Stability against breakup of charges (+3, −2, −2, +3) of masses (2, 2, 2, 1)

Four point charges move in continuous three-dimensional space, with H = Σ pᵢ²/2mᵢ + Σᵢ<ⱼ qᵢqⱼ/rᵢⱼ and ħ = 1. Particles 1 to 4 have charges +3, −2, −2, +3 and masses 2, 2, 2, 1. E is the bottom of the spectrum, at zero total momentum, with identical particles symmetric in space. Labels such as 12 name groups of particles. Is there a bound state, and by how much?

All bounds are rounded outwards (lower ones down, upper ones up). Percentages come from the printed numbers and, except the first trial function's, are rounded down.

By the HVZ theorem the continuum starts at the lowest breakup into two fragments. A trial energy proves binding only against lower bounds on those. A fragment with no attraction counts as 0, and a pair with attraction −g/r and ν = 1/mᵢ + 1/mⱼ has −g²/(2ν). Triples are bounded below by a verified local energy (Barta) or by their pairs. Upper bounds come from Gaussians or from their own breakups. Rounded outwards:
12, 13: g = 6, ν = 1, energy −18
24, 34: g = 6, ν = 1.5, energy −12
123: [−23.564, −23.515], at least 30% below its pair 12
124, 134: [−18.027, −18.000], not shown to be below its pair 12
234: [−16.034, −15.996], at least 33% below its pair 24

The breakups, up to symmetry, are:
fragments | their charges | energy
12 + 34 | +1, +1 | −30
123 + 4 | −1, +3 | [−23.564, −23.515]
124 + 3 | +4, −2 | [−18.027, −18.000]
234 + 1 | −1, +3 | [−16.034, −15.996]
14 + 23 | +6, −4 | 0
The lowest is 12 + 34.

A first trial function is exp(−Σ aᵢⱼrᵢⱼ²), with a₁₂ = a₁₃ = 5.8, a₂₄ = a₃₄ = 0.75 and the rest zero. Its kinetic energy is (3/2)Σaν ≈ (3/2)(2 × 5.8 × 1 + 2 × 0.75 × 1.5) ≈ 20.8. Each ⟨1/r⟩ is √(8/(πΩ)), where Ω is the pair's resistance in a network of conductances aᵢⱼ: Ω₁₂ = Ω₁₃ = 0.1625, Ω₁₄ = 0.7529, Ω₂₃ = 0.3053, Ω₂₄ = Ω₃₄ = 0.7430. The potential energy is −12 × 3.959 + 9 × 1.839 + 4 × 2.888 − 12 × 1.851 ≈ −41.6. The total, about −20.8, is 31% short of −30.000.

Sums of such Gaussians, symmetrized and with every aᵢⱼ locally optimized as a random search adds terms, under a growing cap on their widths, give in ball arithmetic the upper bounds U. Margins are relative, and rounded down.
Gaussians | U | margin below −30.000 | seconds
1 | −25.1 | −16.4% | 0.06
3 | −28.7 | −4.34% | 0.2
8 | −29.6 | −1.34% | 0.6
20 | −29.839 | −0.537% | 1.5
60 | −29.913 | −0.290% | 3.1
200 | −29.973 | −0.0900% | 13

The best U stays 0.027 above the fragments' upper bound, with ⟨r₁₄⟩ = 43 in the last trial state. So no binding is found, though these bounds don't exclude it. A separate splitting of H into triples gives E ≥ −34.01, so the binding energy is at most 4.01.